Bound states of a tree with five attractive vertices and three leads

The wires are AB, AC, CD, CE, CF, EH, FG of length 1. Half-infinite leads start at D (two of them) and E. A continuous ψ has the energy ∫ψ′² + Σαψ(vertex)², with α = −2 at B, C and D; α = −1 at A and F; α = 0 at E, G and H. Count the levels λ = −κ² below the continuum, and bound them.

Bounds on λ and κ are rounded outwards (lower ones down, upper ones up), and for the supersolution κ coth κℓ is rounded down and κ/sinh κℓ up. Percentages and factors come from the printed bounds, and are rounded up.

For given vertex values, named after the vertices, the least energy is approached with ψ linear on the wires and nearly constant on the leads:

A² − B² + 2C² − D² + 2E² + F² + G² + H² − 2AB − 2AC − 2CD − 2CE − 2CF − 2EH − 2FG
= −(B + A)² + 2(A − C/2)² − (D + C)² + (G − F)² + (H − E)² + (E − C)² + (3/2)(C − 2F/3)² − (2/3)F².

With three negative squares, there are exactly three negative levels.

Cutting every wire at its midpoint lowers all levels, and forcing ψ = 0 at a vertex's neighbours raises the lowest. Either way, each attractive vertex is left at the centre of a star, whose κ solves one equation.

vertex | cut star | pinned star
A, F | κ[2 tanh(κ/2)] = 1, κ ≤ 1.044 | unbound: Σ1/ℓ = 2 ≥ 1
B | κ[tanh(κ/2)] = 2, κ ≤ 2.4 | κ[coth(κ)] = 2, κ ≥ 1.91
C | κ[4 tanh(κ/2)] = 2, κ ≤ 1.044 | unbound: Σ1/ℓ = 4 ≥ 2
D | κ[2 + tanh(κ/2)] = 2, κ ≤ 0.836 | κ[2 + coth(κ)] = 2, κ ≥ 0.464

So −5.76 ≤ λ₁ ≤ −3.64.

For given vertex values, the least energy plus κ²∫ψ² is a quadratic form. Its matrix Q has the diagonal α + κ×(leads) + Σκ coth κℓ and the off-diagonals −κ/sinh κℓ. At κ = 2.03, (κ coth κℓ, κ/sinh κℓ) is (2.101, 0.543) for ℓ = 1. Rounded down and applied to (4, 22, 1, 1, 1, 1, 1, 1), Q gives

A: 3.202×4 − 0.543×(22 + 1) = 0.319
B: 0.101×22 − 0.543×4 = 0.05
C: 6.404×1 − 0.543×(4 + 1 + 1 + 1) = 2.603
D: 4.161×1 − 0.543×1 = 3.618
E: 6.232×1 − 0.543×(1 + 1) = 5.146
F: 3.202×1 − 0.543×(1 + 1) = 2.116
G: 2.101×1 − 0.543×1 = 1.558
H: 2.101×1 − 0.543×1 = 1.558

Such a positive vector with no negative row (a supersolution) makes Q positive semidefinite, so λ₁ ≥ −4.1209. In general Q has one negative pivot for each level below −κ². Take the pivots from A to H.

At κ = 2.023 they are 3.19, 0.0020, 2.06, 4.00, 6.06, 3.04, 2.00, 2.05, and at 2.022 the negative one is C's −2.4, so −4.0926 ≤ λ₁ ≤ −4.0884.
At κ = 0.795 they are 1.40, −1.38, 2.47, 0.463, 2.64, 0.723, 0.076, 0.088, and at 0.794 the negative ones are B's −1.4 and H's −0.037, so −0.6321 ≤ λ₂ ≤ −0.6304.
At κ = 0.369 they are 1.09, −1.83, 1.72, −0.772, 2.30, 0.923, 0.0099, 0.127, and at 0.368 the negative ones are B's −1.8, D's −0.77 and H's −0.066, so −0.13617 ≤ λ₃ ≤ −0.13542.

Against those upper bounds, κ² of the deepest cut stars overstates the binding energies by at most 41%, 73% and a factor of 8.1, and the supersolution, with κ set just above the numerical ground state's, overstates the first by at most 0.80%.

With R the inverse of the zero-energy form's matrix, changing one α by −1/Rᵥᵥ makes that form singular, and a level passes through zero.

vertex | α | Rᵥᵥ | the count becomes
A | −1 | 1/2 | 4 for α < −3
B | −2 | −1/2 | 2 for α ≥ 0
C | −2 | 0 | 3 for every α
D | −2 | −1 | 2 for α ≥ −1
E | 0 | 1 | 4 for α < −1
F | −1 | −3/2 | 2 for α ≥ −1/3
G | 0 | −1/2 | 2 for α ≥ 2
H | 0 | 2 | 4 for α < −1/2